Vibrational levels v = 0 to 6 of ¹²¹Sb¹³⁰Te

The ²Π state of ¹²¹Sb¹³⁰Te, not rotating and with electron spin ignored, is modelled in cm⁻¹ on the whole line by

H = −0.6057 d²/dx² + V, V = 25150y² + 1300y³ − 2200y⁴ − 2200y⁵ + 3000y⁶, y = 1 − e⁻ˣ < 1.

Here x = 1.5(r − 2.574) for a bond length r in Å, and the reduced mass 62.622 u gives the kinetic coefficient K = 0.6057. V was fitted to CCSD(T)/def2-TZVPP energies from 2.34 to 2.86 Å (rms error 0.8 cm⁻¹ about its unrounded minimum) and made to keep a single well outside that range; the rounded numbers define H.

Enclose the eigenvalues E₀ < … < E₆. Could a single Morse curve have these 7 levels? All claims are about this model, not about experiment.

Bounds, including derived ones and any figure marked "at least", are rounded outwards (lower ones down, upper ones up). Unless stated otherwise, widths and differences come from the printed numbers.

A lower bound on E₆ from a trial function needs one on E₇ first. The Morse curve M = 24650(y + 0.0025)² − 7 lies under V, since V − M ≈ 6.846 − 123.2y + 500y² + 1300y³ − 2200y⁴ − 2200y⁵ + 3000y⁶ is never negative for y ≤ 1 (Sturm's theorem). Its levels, 244.9918(v + ½) − 0.6057(v + ½)² − 7, are lower bounds by the min–max principle: E₀ ≥ 115.3, E₁ ≥ 359.1, E₂ ≥ 601.6, E₃ ≥ 843.0, E₄ ≥ 1083.1, E₅ ≥ 1322.1, E₆ ≥ 1559.8 and E₇ ≥ 1796.3.

As trial functions take φ_v = exp(−(203 − v)x − 203.3e⁻ˣ) L_v^(406 − 2v)(406.6e⁻ˣ), with L a Laguerre polynomial. They are the eigenfunctions of a Morse curve close to 25034(y + 0.000984)², and their mean energies ε and variances σ² are rational. Kato's inequalities, ε − σ²/(β − ε) ≤ E_v ≤ ε + σ²/(ε − α) for E_(v−1) ≤ α < ε < β ≤ E_(v+1), pass each level's best bound so far to its neighbour. Going down, the first step is 1577.5256 − 13.60/(1796.3 − 1577.5256) for E₆. Going up from E₀ ≤ 123.256, the first step is 368.8112 + 9.052/245.5552 for E₁.

v | ε | σ² | lower | upper
0 | 123.2560 | 4.128 | 123.239 | 123.256
1 | 368.8112 | 9.052 | 368.774 | 368.849
2 | 613.0934 | 9.413 | 613.054 | 613.132
3 | 856.1044 | 7.925 | 856.071 | 856.137
4 | 1097.8456 | 6.894 | 1097.816 | 1097.875
5 | 1338.3188 | 8.255 | 1338.284 | 1338.354
6 | 1577.5256 | 13.60 | 1577.463 | 1577.583

Lehmann's method uses all functions at once: if (H − λ)(H − 1796.3) is negative on a j-dimensional space, at least j levels lie between λ and 1796.3, and as at most 7 lie below that, E_(7−j) > λ. Take exp(−(197 + k)x − 203.3e⁻ˣ) for k = 0, …, N − 1, which span φ₀ to φ₆ at N = 7. With Ritz values from above, the widths for some of the levels, in parts per million of the fundamental (245.6 cm⁻¹), are as follows. The first row is the table above, and the others are taken before rounding. Only the first row's time includes optimizing the exponents.

functions | E₀ | E₁ | E₃ | E₄ | E₅ | E₆ | time
one each | 69 | 310 | 270 | 240 | 290 | 490 | 700 ms
N = 7 | <0.001 | <0.001 | 3.4 | 23 | 58 | 210 | 8 ms
N = 11 | <0.001 | <0.001 | <0.001 | <0.001 | 0.0024 | 0.67 | 10 ms
N = 15 | <0.001 | <0.001 | <0.001 | <0.001 | <0.001 | <0.001 | 20 ms

For v = 2, 3 and 4, ε is provably below E_v (by up to 0.0040), so the mean alone would have been a false upper bound. The best of these enclosures for ¹²¹Sb¹³⁰Te, rounded outwards, are:

v | E_v | E_v − 2E_(v−1) + E_(v−2)
0 | [123.23993, 123.23994] | –
1 | [368.80742, 368.80743] | –
2 | [613.09611, 613.09612] | [−1.27882, −1.27878]
3 | [856.10839, 856.10840] | [−1.27643, −1.27639]
4 | [1097.84660, 1097.84661] | [−1.27409, −1.27405]
5 | [1338.31299, 1338.31300] | [−1.27184, −1.27180]
6 | [1577.50977, 1577.50978] | [−1.26963, −1.26959]

A Morse spectrum has equal second differences, so these levels are not one. Extrapolating it from the lowest three gives 15E₂ − 24E₁ + 10E₀ for v = 6. That lies in [1577.46263, 1577.46312], and is too low by at least 0.046 cm⁻¹.

Gaps and ratios use the printed bounds unless stated. Intermediate decimals and uncertified values are each rounded from full precision.